Effective mass along ∇x from the ground state's density, in a hexagonal lattice with space group P31c

In the infinite continuum, H = −∇² + (∇²√ρ)/√ρ has ground state √ρ, where

ρ = 1 + 0.2 C₁ − 0.1 C₂
C₁ = [sin x − sin y − sin(x − y)] sin z
C₂ = sin(2x − y + 2z) − sin(x − 2y − 2z) − sin(x + y − 2z)

The coordinates are the phases of the reciprocal basis vectors, in which ∇² = ∂x² + ∂x∂y + ∂y² + 0.25∂z². For small k along ∇x the lowest band is φ|k|². Bound φ = m/m*, which is also a mean-field condensate's superfluid fraction at this density.

Bounds and percentage ranges are rounded outwards (lower limits down, upper ones up). Percentages come from the printed numbers.

For periodic u, the state √ρ exp(iκ(x + u)) has energy κ²J, where J = ⟨ρ|∇(x + u)|²⟩ is a mean over the cell. The best u is exact to order κ², so φ = min J. Subdividing the cell proves 0.28 ≤ ρ ≤ 1.72, so φ ≥ 0.28. By Cauchy–Schwarz, any conserved current also gives a lower bound. A uniform one gives φ ≥ 1/⟨1/ρ⟩ ≥ 0.94. At fixed x, ρ averages to 1, so no u(x) improves on φ ≤ 1.

Any u has a residual r = ∇·ρ∇(x + u), and correcting it would lower J by exactly ⟨r (−∇·ρ∇)⁻¹ r⟩. Replacing ρ there by its extremes puts the minimum between J − R/0.28 and J − R/1.72, where R = ⟨r (−∇²)⁻¹ r⟩. These 36 waves are needed, with −∇²f = tf:

wave | t | mean square
f₁ = cos x sin z | 1.25 | 1/4
f₂ = sin(y − z) − sin(x − y + z) | 1.25 | 1
f₃ = sin(y + z) − sin(x − y − z) | 1.25 | 1
f₄ = cos(2x − y + 2z) − cos(x + y − 2z) | 4 | 1
f₅ = sin x | 1 | 1/2
f₆ = sin y + sin(x − y) | 1 | 1
f₇ = cos x cos z | 1.25 | 1/4
f₈ = cos(y − z) + cos(x − y + z) | 1.25 | 1
f₉ = sin x cos 2z | 2 | 1/4
f₁₀ = sin(y − 2z) + sin(x − y + 2z) | 2 | 1
f₁₁ = sin(y + 2z) + sin(x − y − 2z) | 2 | 1
f₁₂ = sin(2x − y) + sin(x + y) | 3 | 1
f₁₃ = cos x cos 3z | 3.25 | 1/4
f₁₄ = cos(y − 3z) + cos(x − y + 3z) | 3.25 | 1
f₁₅ = cos(y + 3z) + cos(x − y − 3z) | 3.25 | 1
f₁₆ = sin 2x | 4 | 1/2
f₁₇ = sin(2x − y + 2z) + sin(x + y − 2z) | 4 | 1
f₁₈ = sin(2x − y − 2z) + sin(x + y + 2z) | 4 | 1
f₁₉ = sin 2y + sin(2x − 2y) | 4 | 1
f₂₀ = cos 2x cos z | 4.25 | 1/4
f₂₁ = cos(2y − z) + cos(2x − 2y + z) | 4.25 | 1
f₂₂ = cos(2y + z) + cos(2x − 2y − z) | 4.25 | 1
f₂₃ = sin 2x cos 2z | 5 | 1/4
f₂₄ = sin(2y − 2z) + sin(2x − 2y + 2z) | 5 | 1
f₂₅ = cos 2x cos 3z | 6.25 | 1/4
f₂₆ = cos(2y − 3z) + cos(2x − 2y + 3z) | 6.25 | 1
f₂₇ = cos(2y + 3z) + cos(2x − 2y − 3z) | 6.25 | 1
f₂₈ = sin(2x − y − 4z) + sin(x + y + 4z) | 7 | 1
f₂₉ = cos(3x − y + z) + cos(2x + y − z) | 7.25 | 1
f₃₀ = cos(3x − 2y + z) + cos(x + 2y − z) | 7.25 | 1
f₃₁ = cos(2x − 3y − z) + cos(x − 3y − z) | 7.25 | 1
f₃₂ = sin 3x | 9 | 1/2
f₃₃ = sin 3y + sin(3x − 3y) | 9 | 1
f₃₄ = cos(3x − y + 3z) + cos(2x + y − 3z) | 9.25 | 1
f₃₅ = cos(3x − 2y + 3z) + cos(x + 2y − 3z) | 9.25 | 1
f₃₆ = sin(4x − 2y + 4z) + sin(2x + 2y − 4z) | 16 | 1

∇x·∇C₁ = f₁ + 0.25 f₂ − 0.25 f₃ and ∇x·∇C₂ = 1.5 f₄. So u = 0 has r = 0.2 f₁ + 0.05 f₂ − 0.05 f₃ − 0.15 f₄ and R = 0.2²×(1/4)/1.25 + 0.05²×1/1.25 + 0.05²×1/1.25 + 0.15²×1/4 ≈ 0.01763, giving 0.937 ≤ φ ≤ 0.990, which gains nothing from below. Next vary u in f₁, f₂ and f₄.

−∇·(C₁∇f₁) = (1/8) f₆ − (1/8) f₁₀ − (1/8) f₁₁ − (3/8) f₁₂ + (1/2) f₁₆ + (1/4) f₁₇ + (1/4) f₁₈ − (5/8) f₂₃
−∇·(C₂∇f₁) = −(3/16) f₈ − (1/16) f₁₄ + (3/16) f₂₂ − (7/16) f₂₇ + (9/16) f₂₉ − (13/16) f₃₄
−∇·(C₁∇f₂) = (1/4) f₅ − (1/8) f₆ − (1/2) f₉ + (1/4) f₁₀ − (3/8) f₁₂ + (1/2) f₁₇ + (1/2) f₁₉ − (5/8) f₂₄
−∇·(C₂∇f₂) = (3/4) f₇ + (1/8) f₁₅ − (3/4) f₂₀ + (7/8) f₂₆ − (9/8) f₃₁ + (13/8) f₃₅
−∇·(C₁∇f₄) = f₇ − (1/2) f₈ − (3/2) f₁₃ + (3/4) f₁₄ − (7/4) f₂₀ + (7/8) f₂₁ + (9/4) f₂₅ − (9/8) f₂₆ + (5/4) f₂₉ − (5/4) f₃₀ − (3/2) f₃₄ + (3/2) f₃₅
−∇·(C₂∇f₄) = (7/4) f₂₈ − (9/2) f₃₂ − (9/4) f₃₃ + 4 f₃₆

With coefficients c₁, c₂ and c₄, J = 1 − 0.1 c₁ − 0.1 c₂ + 0.3 c₄ + 0.3125 c₁² + 1.25 c₂² + 4 c₄². Near its minimum, u = 0.16 f₁ + 0.04 f₂ − 0.04 f₄ has J ≈ 0.98440 and
r = −0.05 f₃ + 0.01 f₄ − 0.002 f₅ − 0.003 f₆ + 0.011 f₇ − 0.007 f₈ + 0.004 f₉ + 0.002 f₁₀ + 0.004 f₁₁ + 0.015 f₁₂ − 0.012 f₁₃ + 0.005 f₁₄ + 0.0005 f₁₅ − 0.016 f₁₆ − 0.012 f₁₇ − 0.008 f₁₈ − 0.004 f₁₉ − 0.017 f₂₀ + 0.007 f₂₁ + 0.003 f₂₂ + 0.02 f₂₃ + 0.005 f₂₄ + 0.018 f₂₅ − 0.0055 f₂₆ − 0.007 f₂₇ − 0.007 f₂₈ + 0.019 f₂₉ − 0.01 f₃₀ − 0.0045 f₃₁ + 0.018 f₃₂ + 0.009 f₃₃ − 0.025 f₃₄ + 0.0185 f₃₅ − 0.016 f₃₆.
Then R ≈ 0.00260 (its largest parts being 77% from f₃, 2.9% from f₁₂ and 2.6% from f₃₄), so 0.9751 ≤ φ ≤ 0.9829. The best u has the symmetry of ∇x·∇ρ, and all such waves up to a cutoff give:

symmetrized waves in u | J ≤ | φ ≥ | φ ≤ | width/(1 − φ) | time
42 with t ≤ 4 | 0.9821 | 0.9808 | 0.9819 | 6.0% | 1 ms
104 with t ≤ 7.25 | 0.98185 | 0.98124 | 0.98175 | 2.8% | 2 ms
255 with t ≤ 13.25 | 0.981678 | 0.981591 | 0.981664 | 0.40% | 6 ms

So 1.018678 ≤ m*/m ≤ 1.018755. Second order in ρ − 1 gives 1 − 0.01763, which is provably too high, by 3.8% to 4.3% of 1 − φ. Along ∇z, φ lies in [0.9899, 0.9900], so that direction is lighter.

Changing the modulation gives:

ρ | second order | certified φ
1 + 0.1 C₁ − 0.05 C₂ | 0.9956 | [0.9955, 0.9956]
1 − 0.1 C₂ | 0.9944 | [0.9943, 0.9944]
1 + 0.2 C₁ | 0.9880 | [0.9876, 0.9877]